Weighted clusters for the transverse-field Ising antiferromagnet on the triangle-decorated kagome lattice, J = (1, 1), h = 0.8

Spins 1/2 with Pauli matrices X, Y, Z sit on the infinite kagome lattice with an extra site joined to both ends of every bond. Its 2D cell has nine sites (A1 to A3, B1 to B6), and A2(0,1) is A2 shifted by (0,1) cells. Each cell's 18 bonds form two symmetry classes:
class 1, J₁ = 1: A1–A2, A1–A2(0,1), A1–A3, A1–A3(−1,1), A2–A3, A2–A3(−1,0) (original bonds, making a connected net)
class 2, J₂ = 1: A1–B1, A1–B3, A1–B4(−1,1), A1–B5, A2–B1(0,−1), A2–B2, A2–B3, A2–B6(−1,0), A3–B2, A3–B4, A3–B5, A3–B6 (making a connected net)
H = Σ J ZᵢZⱼ − h Σ Xᵢ counts each bond once, with h = 0.8. Bound the ground-state energy per site, e.

Bounds are rounded outwards (lower ones down, upper ones up). Unless stated otherwise, gaps and percentages come from the printed numbers.

Let z₁, z₂ be the means of ⟨ZZ⟩ over each class and x(A), x(B) those of ⟨X⟩ over each letter's sites. Then e = (2/3)z₁ + (4/3)z₂ − (4/15)x(A) − (8/15)x(B). A site's X term anticommutes with its half of its bonds, of norm 4 at an A site and 1 at a B site. Their squares add, so e ≥ −(1/3)√(0.8² + 4²) − (2/3)√(0.8² + 1²) ≥ −2.2135.

Any state bounds e from above. These repeat a unit along the given cell vectors, perhaps with commuting or disjoint gates on top, so that interval arithmetic can evaluate them on the infinite lattice.
optimized unit | repeated by | e ≤
nine unentangled spins | (1,0) (0,1) | −1.1024
nine spins with 18 commuting gates exp(−iθSᶻSᶻ), one a bond, in local axes | (1,0) (0,1) | −1.1409
one 9-site cluster | (1,0) (0,1) | −1.1422
one 9-site cluster joined by two 4-site gates | (1,0) (0,1) | −1.1606

For Anderson's cluster bound, spread one cell's total couplings, 6 for z₁, 12 for z₂, −2.4 for x(A) and −4.8 for x(B), over the matching terms in a cluster, to make an operator W. Averaged over its symmetry copies, ⟨W⟩ = 9e in the ground state, so e ≥ λ/9 for its lowest eigenvalue λ. The weights can be tuned, and other terms added with weights that cancel over equivalent places, since neither changes that average. These are six of 50 clusters tried with tuned weights, each the best trade-off of bound and simplicity in its size range, except IV, picked as a weaker contrast:
I, a class-1 triangle with two of its 15 neighbours: A1, A2, A3, B2, B3
II, A1 with six of its eight neighbours: A1, B1, A2(0,1), A3(−1,1), B4(−1,1), B3, A2
III, A1 with its eight neighbours: A1, A2, A3, A2(0,1), A3(−1,1), B1, B3, B5, B4(−1,1)
IV, a class-1 triangle with six of its 15 neighbours: A1, A2, A3, B1, B4, B6, B1(0,−1), B6(−1,0), B4(−1,1)
V, A1 with its eight neighbours and two further sites: A1, A2, A3, A2(0,1), A3(−1,1), B2, B6(−1,1), B1, B3, B5, B4(−1,1)
VI, a class-2 bond with its seven neighbours and three further sites: A1, B1, A2(0,1), A3(−1,1), B4(−1,1), B5, A3, A2, B3, B6(−1,1), B2, B3(0,1)

The table has certified lower bounds on e, with the number of free weights in brackets. The gap is from a row's best bound to the best trial state's energy, relative to that energy's magnitude, 1.1606.
cluster | sites | bonds by class | equal weights | tuned weights | added pair terms | added three-site terms | gap | seconds
I | 5 | 3+4 | −1.3183 | −1.2201 (3) | −1.2181 (7) | −1.2180 (18) | 4.9% | 0.1
II | 7 | 4+6 | −1.2865 | −1.2044 (13) | −1.1976 (38) | −1.1971 (138) | 3.1% | 1
III | 9 | 6+8 | −1.3007 | −1.1893 (3) | −1.1828 (7) | −1.1820 (18) | 1.8% | 0.6
IV | 9 | 3+6 | −1.7073 | none free | none free | none free | 47% | <0.1
V | 11 | 6+12 | −1.2087 | −1.1880 (5) | −1.1796 (17) | −1.1791 (63) | 1.6% | 9
VI | 12 | 6+13 | −1.2313 | −1.1878 (27) | not run | not run | 2.3% | 11
On V, tuned weights close 43% of the gap from −1.2087, added pair terms 17% and added three-site terms 1.0%. The 7 sites of II beat the 9 of IV by 0.5102.

Number the sites of III from 1 to 9. Each row's terms share its weight evenly.
for | terms | equal weight | mean in a ground state of that W | tuned weight
z₁ | 1–2, 1–3, 1–4, 1–5 | 4 | −0.003 | 5.58
z₁ | 2–3, 4–5 | 2 | −0.781 | 0.42
z₂ | 1–6, 1–7, 1–8, 1–9 | 6 | −0.439 | 6.72
z₂ | 2–7, 3–8, 4–6, 5–9 | 6 | −0.448 | 5.28
x(A) | 1 | −0.48 | 0.561 | −2.22
x(A) | 2, 3, 4, 5 | −1.92 | 0.552 | −0.18
x(B) | 6, 7, 8, 9 | −4.8 | 0.724 | −4.8
Equal weights let z₁ be −0.781 on 2–3 but −0.003 on the equivalent 1–2. Tuning gives these two terms the weights 0.21 and 1.4, and both means become −0.278 in a mixture of the tuned W's lowest states. With these rounded weights, interval Cholesky factorization proves W ≥ −10.7036, so e ≥ −1.1893.

That optimum still tells apart operators that the lattice makes equivalent. Added terms equalize the sets (a) and (b) in turn, each the best of up to four tried, using two of the four further free weights.
set | added terms | mean just before its turn | weight
(a) | Y₁Y₆, Y₁Y₇, Y₁Y₈, Y₁Y₉ | 0.210 | −0.77
(a) | Y₂Y₇, Y₃Y₈, Y₄Y₆, Y₅Y₉ | 0.335 | 0.77
(b) | X₁X₂, X₁X₃, X₁X₄, X₁X₅ | 0.393 | −0.07
(b) | X₂X₃, X₄X₅ | 0.545 | 0.07
The seven earlier weights are now 5.61, 0.39, 6.35, 5.65, −1.73, −0.67, −4.8. With this rounding, W ≥ −10.6464, so e ≥ −1.1830, a gain of 0.0063. With unrounded weights, the two steps bring 88% and 12% of the gain. The table's −1.1828 comes from a separate certificate, with all seven free weights tuned to seven decimals.

The best lower bound is the table's entry for V with added three-site terms, whose certificate isn't printed. So −1.1791 ≤ e ≤ −1.1606, which is 0.0582 to 0.0767 below the unentangled state's −1.1024.
uncertified mean | optimum of cluster V | best trial state | difference × coefficient in e
z₁ | −0.2696 | −0.2020 | 0.0451
z₂ | −0.2967 | −0.3236 | −0.0359
x(A) | 0.5917 | 0.5911 | 0.0002
x(B) | 0.8361 | 0.8193 | 0.0090
The last column adds up to 0.0184, which differs from cluster V's gap of 0.0185 owing to rounding.

Retuning cluster V, without added terms, at other values of h gives these bounds, beside its uncertified means:
h | e ≥ | z₁ | z₂ | x(A) | x(B)
0.2 | −0.7782 | −0.31 | −0.34 | 0.40 | 0.69
0.4 | −0.9033 | −0.30 | −0.33 | 0.49 | 0.74
0.6 | −1.0404 | −0.29 | −0.32 | 0.57 | 0.79
1 | −1.3444 | −0.26 | −0.28 | 0.69 | 0.86
1.2 | −1.5082 | −0.24 | −0.26 | 0.73 | 0.89
1.6 | −1.8526 | −0.22 | −0.22 | 0.80 | 0.92
Used as a trial state at another h, the original ground state has energy e + (−(1/3)x(A) − (2/3)x(B))(h − 0.8), which can't be below that row's bound. Since e ≤ −1.1606, h = 1.6 gives (1/3)x(A) + (2/3)x(B) ≤ (−1.8526 + 1.1606)/(−0.8) ≤ 0.865 and h = 0.4 gives (1/3)x(A) + (2/3)x(B) ≥ (−0.9033 + 1.1606)/0.4 ≥ 0.643.